A moment hierarchy for spins 1/2 and 5/2 on a pentagonal trapezohedron

Sites 1…10 have spin s = 5/2; sites 11, 12 have spin s = 1/2. H = Σ J Sᵢ·Sⱼ over 20 bonds:
J = 4 on 1–2, 1–10, 2–3, 3–4, 4–5, 5–6, 6–7, 7–8, 8–9, 9–10
J = 1 on 1–11, 2–12, 3–11, 4–12, 5–11, 6–12, 7–11, 8–12, 9–11, 10–12
It has 2.4×10⁸ states and 20 site symmetries. Enclose its ground-state energy E₀.

Bounds, including those in the coupled state's steps, are rounded outwards (lower ones down, upper ones up). Gaps and percentages come from the printed bounds.

Luttinger–Tisza. As a matrix, J + diag(μ) ⪰ 0 for μ = 8.3 on {1…10} and 17.08 on {11,12}. Then H + ½Σ μSᵢ² is a sum of squares, and E₀ ≥ −½Σ μ s(s+1) = −½(10×8.3×8.75 + 2×17.08×0.75) ≥ −375.94. With s² instead, unentangled states have ⟨H⟩ ≥ −263.65.

Or split H into solvable pieces and their symmetry images, and add up the minima. S(A) sums the spins on the sites A:
  S₁·S(2,10,11) ≥ −(5/2)×(11/2 + 1) = −16.25 [10 images]
  S₁·S(2,10) ≥ −(5/2)×(5 + 1) = −15 [10 images]
Pairs in several pieces get their full J: 4×1 = 4 on 1–2 (and pairs equivalent by symmetry). So E₀ ≥ −10×16.25 − 10×15 = −312.5. Luttinger–Tisza's optimum would make S₁·S(2,10,11) ≈ −20.1, below its minimum.

From above, couple spins of sizes a and b to c (a ⊗ b → c), step by step. In a coupled state Sᵢ acts as gᵢS(A) (projection theorem), with g = 1 at first. Joining A to B adds the energy K times the product S(A)·S(B), where K = Σ J gᵢgⱼ over the bonds between them:
  Align S(1,3,12) to 11/2: g = 1/11 for s = 1/2 and 5/11 for s = 5/2.
  Align S(8,10,11) to 11/2: g = 1/11 for s = 1/2 and 5/11 for s = 5/2.
  S(8,10,11) with S₉, 11/2 ⊗ 5/2 → 3: product (12 − 35.75 − 8.75)/2 = −16.25, K = 2×4×(5/11) + 1×(1/11) = 41/11, energy −2665/44; g scales by (35.75 − 16.25)/12 = 13/8 and −5/8.
  S₆ with S(8,9,10,11), 5/2 ⊗ 3 → 11/2: product (35.75 − 8.75 − 12)/2 = 7.5, K = 0, energy 0; g scales by (8.75 + 7.5)/35.75 = 5/11 and 6/11.
  S(6,8,9,10,11) with S₇, 11/2 ⊗ 5/2 → 3: product (12 − 35.75 − 8.75)/2 = −16.25, K = 4×(5/11) + 4×(195/484) + 1×(39/484) = 1699/484, energy < −57.0428; g scales by (35.75 − 16.25)/12 = 13/8 and −5/8.
  S(1,3,12) with S₂, 11/2 ⊗ 5/2 → 3: product (12 − 35.75 − 8.75)/2 = −16.25, K = 2×4×(5/11) + 1×(1/11) = 41/11, energy −2665/44; g scales by (35.75 − 16.25)/12 = 13/8 and −5/8.
  S₄ with S(6…11), 5/2 ⊗ 3 → 11/2: product (35.75 − 8.75 − 12)/2 = 7.5, K = 0, energy 0; g scales by (8.75 + 7.5)/35.75 = 5/11 and 6/11.
  S(1,2,3,12) with S₅, 3 ⊗ 5/2 → 11/2: product (35.75 − 12 − 8.75)/2 = 7.5, K = 0, energy 0; g scales by (12 + 7.5)/35.75 = 6/11 and 5/11.
  S(1,2,3,5,12) with S(4,6…11), 11/2 ⊗ 11/2 → 0: product (0 − 35.75 − 35.75)/2 = −35.75, K > 3.083673, energy < −110.2413.
So E₀ ≤ −2×2665/44 − 57.0428 − 110.2413 < −288.42, with S = 0.

Matrix-product states of spin 0 keeping 10, 30, 100 and 300 multiplets (4 s) certify E₀ ≤ −300.77, −301.38, −301.402 and −301.402. From below, minimize ⟨H⟩ over moments that obey ⟨O†O⟩ ≥ 0 for O in a growing span of operators, and two commutator conditions that any ground state meets. Quadratics are Sᵢ·Sⱼ, Sᵢ×Sⱼ and the symmetric traceless tensors SᵢᵃSⱼᵇ (also with i = j). Gaps are relative to the best trial energy, −301.402:
  the identity and the 12 spins, which is Luttinger–Tisza with the best μ (8 moments, <0.1 s): E₀ ≥ −375.62, gap 25%
  + quadratics on the 20 bonds (56 moments, <0.1 s): E₀ ≥ −303.68, gap 0.76%
  + quadratics on 50 pairs within distance 2 (138 moments, 0.1 s): E₀ ≥ −302.37, gap 0.32%
  + quadratics on all 66 pairs (143 moments, 0.1 s): E₀ ≥ −302.26, gap 0.28%
  + ⟨[H, Sᵢ·Sⱼ×Sₖ]⟩ = 0 (143 moments, <0.1 s): E₀ ≥ −302.22, gap 0.27%
  + ⟨[O†, [H, O]]⟩ ≥ 0 (143 moments, 0.5 s): E₀ ≥ −301.94, gap 0.18%
  + Sᵢ(Sⱼ·Sₖ) and Sᵢ·Sⱼ×Sₖ on connected sites (721 moments, 1 s): E₀ ≥ −301.456, gap 0.018%
So −25.1214 ≤ E₀/12 ≤ −25.1168. Entanglement gains at least −263.65 + 301.402 = 37.752, and the enclosure's width, 0.054, is 0.14% of that.

The quadratics gain 73.36 in reaching −302.26. That bound falls to −305.53 (4% of the gain lost) without Sᵢ·Sⱼ, falls to −334.73 (44% of the gain lost) without Sᵢ×Sⱼ and barely changes without the tensors.

Uncertified mean ⟨Sᵢ·Sⱼ⟩ in the last relaxation (trial state in brackets), for 65 of the 66 pairs:
  distance 1: −7.22 (−7.22) on 10 pairs like 1–2, −1.28 (−1.28) on 10 pairs like 1–11
  distance 2: 5.74 (5.74) on 10 pairs like 1–3, 5.13 (5.14) on 10 pairs like 1–5, 1.18 (1.18) on 10 pairs like 1–12
  distance 3: −5.42 (−5.43) on 10 pairs like 1–4, −5.13 (−5.14) on 5 pairs like 1–6
The pieces' gap of 3.7% arises as the trial state's unrounded correlations give S₁·S(2,10,11) ≈ −15.71 against −16.25 and S₁·S(2,10) ≈ −14.43 against −15.

With ⟨H⟩ at most the trial energy, quadratics and commutators certify that in any ground state ⟨Sᵢ·Sⱼ⟩, averaged over the 10 pairs like 1–11, is in [−1.29, −1.2], out of [−1.75, 1.25]. Likewise S(S+1) ≤ 0.8, so the total spin is 0. As no loop is frustrated, Lieb–Mattis agrees.